Ground-state bootstrap of a soft mode with three components

On the whole of ℝ³, with ħ = 1, H = ½(p_x² + p_y² + p_z²) + V and
  V = 2(x² + y² + z²) + 0.5(x² + y² + z²)² + 0.25(x²y² + x²z² + y²z²) + 0.5(x² + y² + z²)³.
Bound the ground energy E₀ on both sides.

Bounds, including derived ones, are rounded outwards (lower ones down, upper ones up). Widths, growth factors and percentages come from the printed numbers.

Expanded, V = 0.5x⁶ + 1.5x⁴y² + 1.5x⁴z² + 1.5x²y⁴ + 3x²y²z² + 1.5x²z⁴ + 0.5y⁶ + 1.5y⁴z² + 1.5y²z⁴ + 0.5z⁶ + 0.5x⁴ + 1.25x²y² + 1.25x²z² + 0.5y⁴ + 1.25y²z² + 0.5z⁴ + 2x² + 2y² + 2z². The ground state is invariant under z → −z, y → −y, x → −x, (y, z) → (z, y) and (x, y) → (y, x). The partial derivatives of V are
  V_x = 3x⁵ + 6x³y² + 6x³z² + 3xy⁴ + 6xy²z² + 3xz⁴ + 2x³ + 2.5xy² + 2.5xz² + 4x
  V_y = 3x⁴y + 6x²y³ + 6x²yz² + 3y⁵ + 6y³z² + 3yz⁴ + 2.5x²y + 2y³ + 2.5yz² + 4y
  V_z = 3x⁴z + 6x²y²z + 6x²z³ + 3y⁴z + 6y²z³ + 3z⁵ + 2.5x²z + 2.5y²z + 2z³ + 4z
Stationarity, ⟨[H, O]⟩ = 0, gives
  O = xp_x: ⟨p_x²⟩ = 3⟨x⁶⟩ + 6⟨x⁴y²⟩ + 6⟨x⁴z²⟩ + 3⟨x²y⁴⟩ + 6⟨x²y²z²⟩ + 3⟨x²z⁴⟩ + 2⟨x⁴⟩ + 2.5⟨x²y²⟩ + 2.5⟨x²z²⟩ + 4⟨x²⟩
So E₀ = ⟨ε⟩, with ε = 2x⁶ + 6x⁴y² + 6x⁴z² + 6x²y⁴ + 12x²y²z² + 6x²z⁴ + 2y⁶ + 6y⁴z² + 6y²z⁴ + 2z⁶ + 1.5x⁴ + 3.75x²y² + 3.75x²z² + 1.5y⁴ + 3.75y²z² + 1.5z⁴ + 4x² + 4y² + 4z².

Every state has ⟨O†O⟩ ≥ 0, and the ground state also has ⟨O†[H, O]⟩ ≥ 0, as O cannot lower its energy. For O = ∂_x + W, with a polynomial W, these are ⟨P⟩ ≥ 0 and ⟨N⟩ ≥ 0, where
  P = xV_x + W² − W_x, N = ½V_xx − 2WV_x + 0.5|∇W|², and likewise in the other variables.

From below:
  O = ∂_x + 2.4x + 0.48x³ + 0.52xy² + 0.52xz²: P₁ = 3.2304x⁶ + 6.4992x⁴y² + 6.4992x⁴z² + 3.2704x²y⁴ + 6.5408x²y²z² + 3.2704x²z⁴ + 4.304x⁴ + 4.996x²y² + 4.996x²z² + 8.32x² − 0.52y² − 0.52z² − 2.4
  O = ∂_y + 2.4y + 0.52x²y + 0.48y³ + 0.52yz²: P₂ = 3.2704x⁴y² + 6.4992x²y⁴ + 6.5408x²y²z² + 3.2304y⁶ + 6.4992y⁴z² + 3.2704y²z⁴ + 4.996x²y² + 4.304y⁴ + 4.996y²z² − 0.52x² + 8.32y² − 0.52z² − 2.4
  O = ∂_z + 2.4z + 0.52x²z + 0.52y²z + 0.48z³: P₃ = 3.2704x⁴z² + 6.5408x²y²z² + 6.4992x²z⁴ + 3.2704y⁴z² + 6.4992y²z⁴ + 3.2304z⁶ + 4.996x²z² + 4.996y²z² + 4.304z⁴ − 0.52x² − 0.52y² + 8.32z² − 2.4
  ε − 0.506P₁ − 0.506P₂ − 0.506P₃ = 0.3654176x⁶ + 1.0565824x⁴y² + 1.0565824x⁴z² + 1.0565824x²y⁴ + 2.0710656x²y²z² + 1.0565824x²z⁴ + 0.3654176y⁶ + 1.0565824y⁴z² + 1.0565824y²z⁴ + 0.3654176z⁶ − 0.677824x⁴ − 1.305952x²y² − 1.305952x²z² − 0.677824y⁴ − 1.305952y²z² − 0.677824z⁴ + 0.31632x² + 0.31632y² + 0.31632z² + 3.6432
This equals 3.6432 + Σ vᵀGv, where the positive pivots of G's Gaussian elimination show that it is a sum of squares:
  v = (xz², xy², x³, x), G = [0.3625824, 0.3455328, 0.3467912, −0.326976; 0.3455328, 0.3625824, 0.3467912, −0.326976; 0.3467912, 0.3467912, 0.3654176, −0.338912; −0.326976, −0.326976, −0.338912, 0.31632], pivots ≈ 0.36, 0.033, 0.026, 8.5×10⁻⁴
  v = (yz², y³, x²y, y), G = [0.3625824, 0.3467912, 0.345, −0.326976; 0.3467912, 0.3654176, 0.347, −0.338912; 0.345, 0.347, 0.363, −0.326; −0.326976, −0.338912, −0.326, 0.31632], pivots ≈ 0.36, 0.034, 0.026, 0.0010
  v = (z³, y²z, x²z, z), G = [0.3654176, 0.347, 0.347, −0.338912; 0.347, 0.363, 0.345, −0.326; 0.347, 0.345, 0.363, −0.326; −0.338912, −0.326, −0.326, 0.31632], pivots ≈ 0.37, 0.033, 0.026, 0.0013
Hence E₀ ≥ 3.6432.

From above:
  O = ∂_x + 3.1x: N₄ = −18.6x⁶ − 37.2x⁴y² − 37.2x⁴z² − 18.6x²y⁴ − 37.2x²y²z² − 18.6x²z⁴ − 4.9x⁴ − 6.5x²y² − 6.5x²z² + 1.5y⁴ + 3y²z² + 1.5z⁴ − 21.8x² + 1.25y² + 1.25z² + 6.805
  O = ∂_y + 3.1y: N₅ = −18.6x⁴y² − 37.2x²y⁴ − 37.2x²y²z² − 18.6y⁶ − 37.2y⁴z² − 18.6y²z⁴ + 1.5x⁴ − 6.5x²y² + 3x²z² − 4.9y⁴ − 6.5y²z² + 1.5z⁴ + 1.25x² − 21.8y² + 1.25z² + 6.805
  O = ∂_z + 3.1z: N₆ = −18.6x⁴z² − 37.2x²y²z² − 37.2x²z⁴ − 18.6y⁴z² − 37.2y²z⁴ − 18.6z⁶ + 1.5x⁴ + 3x²y² − 6.5x²z² + 1.5y⁴ − 6.5y²z² − 4.9z⁴ + 1.25x² + 1.25y² − 21.8z² + 6.805
  −ε − 0.2N₄ − 0.2N₅ − 0.2N₆ = 1.72x⁶ + 5.16x⁴y² + 5.16x⁴z² + 5.16x²y⁴ + 10.32x²y²z² + 5.16x²z⁴ + 1.72y⁶ + 5.16y⁴z² + 5.16y²z⁴ + 1.72z⁶ − 1.12x⁴ − 1.75x²y² − 1.75x²z² − 1.12y⁴ − 1.75y²z² − 1.12z⁴ − 0.14x² − 0.14y² − 0.14z² − 4.083
This equals −4.24 + Σ vᵀGv:
  v = (z², y², x², 1), G = [0.522, 0.565, 0.485, −0.2735; 0.565, 0.668, 0.565, −0.309; 0.485, 0.565, 0.498, −0.264; −0.2735, −0.309, −0.264, 0.157], pivots ≈ 0.52, 0.056, 0.019, 0.011
  v = (x³, x), G = [1.72, −0.809; −0.809, 0.388], pivots ≈ 1.7, 0.0075
  v = (y³, x²y + yz², y), G = [1.72, 2.58, −0.894; 2.58, 5.16, −1.44; −0.894, −1.44, 0.478], pivots ≈ 1.7, 1.3, 0.0057
  v = (z³, x²z, z), G = [1.72, 2.58, −0.821; 2.58, 5.16, −1.36; −0.821, −1.36, 0.407], pivots ≈ 1.7, 1.3, 0.0023
Hence E₀ ≤ 4.24.

Give weight 1 to x, y and z and weight 3 to each momentum. Both conditions, for all O up to a total weight, and stationarity, for products of two such O, form a semidefinite program in the moments. Its least and greatest ⟨H⟩ bound E₀, and its duals are checked exactly. The width between the bounds is relative to the zero-point energy, E₀ − min V ≈ 3.69.

constraints | free moments | lower | upper | width | seconds
⟨V⟩ with position moments only | 6 | 0 | none | — | 0.03
weight 3, without ⟨O†[H, O]⟩ ≥ 0 | 6 | 3.646 | none | — | 0.05
weight 3 (23 operators) | 8 | 3.646 | 3.92 | 0.074 | 0.1
weight 4 (47 operators) | 16 | 3.680 | 3.6965 | 0.0045 | 0.2
weight 5 (86 operators) | 26 | 3.69149 | 3.69222 | 2.0×10⁻⁴ | 0.5
weight 6 (150 operators) | 40 | 3.6918873 | 3.691906 | 5.1×10⁻⁶ | 0.8
weight 7 (249 operators) | 61 | 3.69189330 | 3.69189332 | 5.4×10⁻⁹ | 2

Trial states give E₀ ≤ 3.704 (Hartree product) and E₀ ≤ 3.69189331 (24 oscillator states a variable). The bootstrap's upper bound passes the first at weight 4.

With constraints left out at weight 4, each bound's distance from the opposite end of the best interval, [3.69189330, 3.69189331], grows by the factor in brackets:

restriction | lower | upper
momenta appear in no product | 3.646 (×3.9) | 3.92 (×50)
no O above weight 3 mixes variables | 3.646 (×3.9) | 3.92 (×50)
no O above weight 3 mixes three variables | 3.680 (×1.0) | 3.6973 (×1.2)
⟨O†[H, O]⟩ ≥ 0 only to weight 3, stationarity kept | 3.646 (×3.9) | 3.6965 (×1.0)
⟨O†O⟩ only to weight 3 | 3.646 (×3.9) | 3.92 (×50)

The same constraints bound other means. The further columns are uncertified.

mean of | certified at weight 4 | a loose optimum at weight 3, without ⟨O†[H, O]⟩ ≥ 0 | Hartree product state
x² | [0.1710, 0.1735] | 0.1746 | 0.17
x²y² | [0.0275, 0.0291] | 0.030 | 0.029
x⁴ | [0.0841, 0.0889] | 0.09170 | 0.083
p_x² | [1.4557, 1.4649] | 1.43 | 1.47

The loose optimum has ⟨x⁴⟩/⟨x²⟩² = 3.01, while the true ratio is in [2.79, 3.05]. A Gaussian with variances 0.17, 0.17 and 0.17 gives E₀ ≤ 3.7223, above the best upper bound by 0.82% of the zero-point energy. The harmonic approximation min V + ½Σω, with min V ≈ 0 and ω ≈ 2, 2, 2, gives 3, which is provably too low.